Two spin-½ fermions in a triple well, in one dimension

Two spin-½ fermions (ħ = m = 1) move in the continuum on the whole line, in the potential v(x) = −4 exp(−(x + 2.25)²) − 4 exp(−(x + 0.25)²) − 4 exp(−(x − 2.25)²). They have the softened dipolar repulsion w(r) = 0.5/(r² + 0.5625)^(3/2). E is the lowest singlet, and E′ the lowest triplet.

Bounds, including those on v and orbital energies, are rounded outwards (lower ones down, upper ones up). Gaps come from the printed numbers.

Cutting the line at ±6 with Neumann conditions can only lower E, and v ≥ −0.001 outside. With one or two particles out there, their repulsion dropped and the rest bounded as below, the energy is at least −3.310 − 0.001 = −3.311 or −2 × 0.001 = −0.002. So a lower bound for |x| < 6 holds on the whole line, up to −3.311.

Inside the cuts, orbitals 1 to 4 have energies of at least −3.310, −2.872, −2.698, −1.426. Dropping w gives E ≥ −2 × 3.310 = −6.620.

A preliminary trial state gives E ≤ −6.27. Bazley's inequality w ≥ P[P(w + c)⁻¹P]⁻¹P − c holds for any projection P and shift c > 0. If P keeps the orbital products with energy under the cutoff −6.27 + c, all others stay at or above −6.27, and a finite matrix gives the bound. For the orbitals (1,1) alone, ⟨w⟩ ≈ 0.443 would become 1/4.532 − 0.05 ≈ 0.171 at c = 0.05. The cutoff −6.22 keeps one singlet and gives −6.450. The best trial state's main configurations in the first eight orbitals have these uncertified weights.
orbitals | energy | in that matrix's lowest state | in the best trial state
(1,1) | −2 × 3.310 = −6.620 | 1.0000 | 0.8568
(1,2) | −3.310 − 2.872 = −6.182 | left out | 0.0716
(1,3) | −3.310 − 2.698 = −6.008 | left out | 0.0234
(3,3) | −2 × 2.698 = −5.396 | left out | 0.0179
(2,3) | −2.872 − 2.698 = −5.570 | left out | 0.0150
(2,2) | −2 × 2.872 = −5.744 | left out | 0.0099
(1,4) | −3.310 − 1.426 = −4.736 | left out | 0.0038
all others | – | under 0.0005 | 0.0016

Rayleigh–Ritz with walls at ±6 gives upper bounds, and gaps are relative to w's effect, 0.347.
c | cutoff | Neumann states | lower | upper | gap | time
0.05 | −6.22 | 1 | −6.45 | −6.17 | 81% | 80 ms
0.7 | −5.57 | 4 | −6.302 | −6.225 | 22% | 80 ms
3 | −3.27 | 13 | −6.2759 | −6.2687 | 2.1% | 80 ms
5 | −1.27 | 33 | −6.2741 | −6.2721 | 0.58% | 90 ms
10 | 3.73 | 95 | −6.27349 | −6.27318 | 0.089% | 0.11 s
30 | 23.73 | 335 | −6.2734050 | −6.2733984 | 0.0019% | 0.30 s
So −6.2734050 ≤ E ≤ −6.2733984. Removing one particle leaves one particle in [−3.30984, −3.30983], costing 2.9635584 to 2.9635750.

The same method encloses the other state.
state | bound without w (inside the cuts) | main orbitals and weight | lower | upper | minus E
lowest triplet | −6.182 | (1,2), 97% | −6.1437652 | −6.1437620 | [0.1296332, 0.1296430]

Other repulsions give:
w | E | E′ − E
0.05/(r² + 0.5625)^(3/2) | [−6.57627, −6.57626] | [0.39970, 0.39972]
0.125/(r² + 0.5625)^(3/2) | [−6.51463, −6.51461] | [0.34435, 0.34438]
0.25/(r² + 0.5625)^(3/2) | [−6.42144, −6.42143] | [0.26081, 0.26083]
0.75/(r² + 0.5625)^(3/2) | [−6.18307, −6.18306] | [0.05390, 0.05392]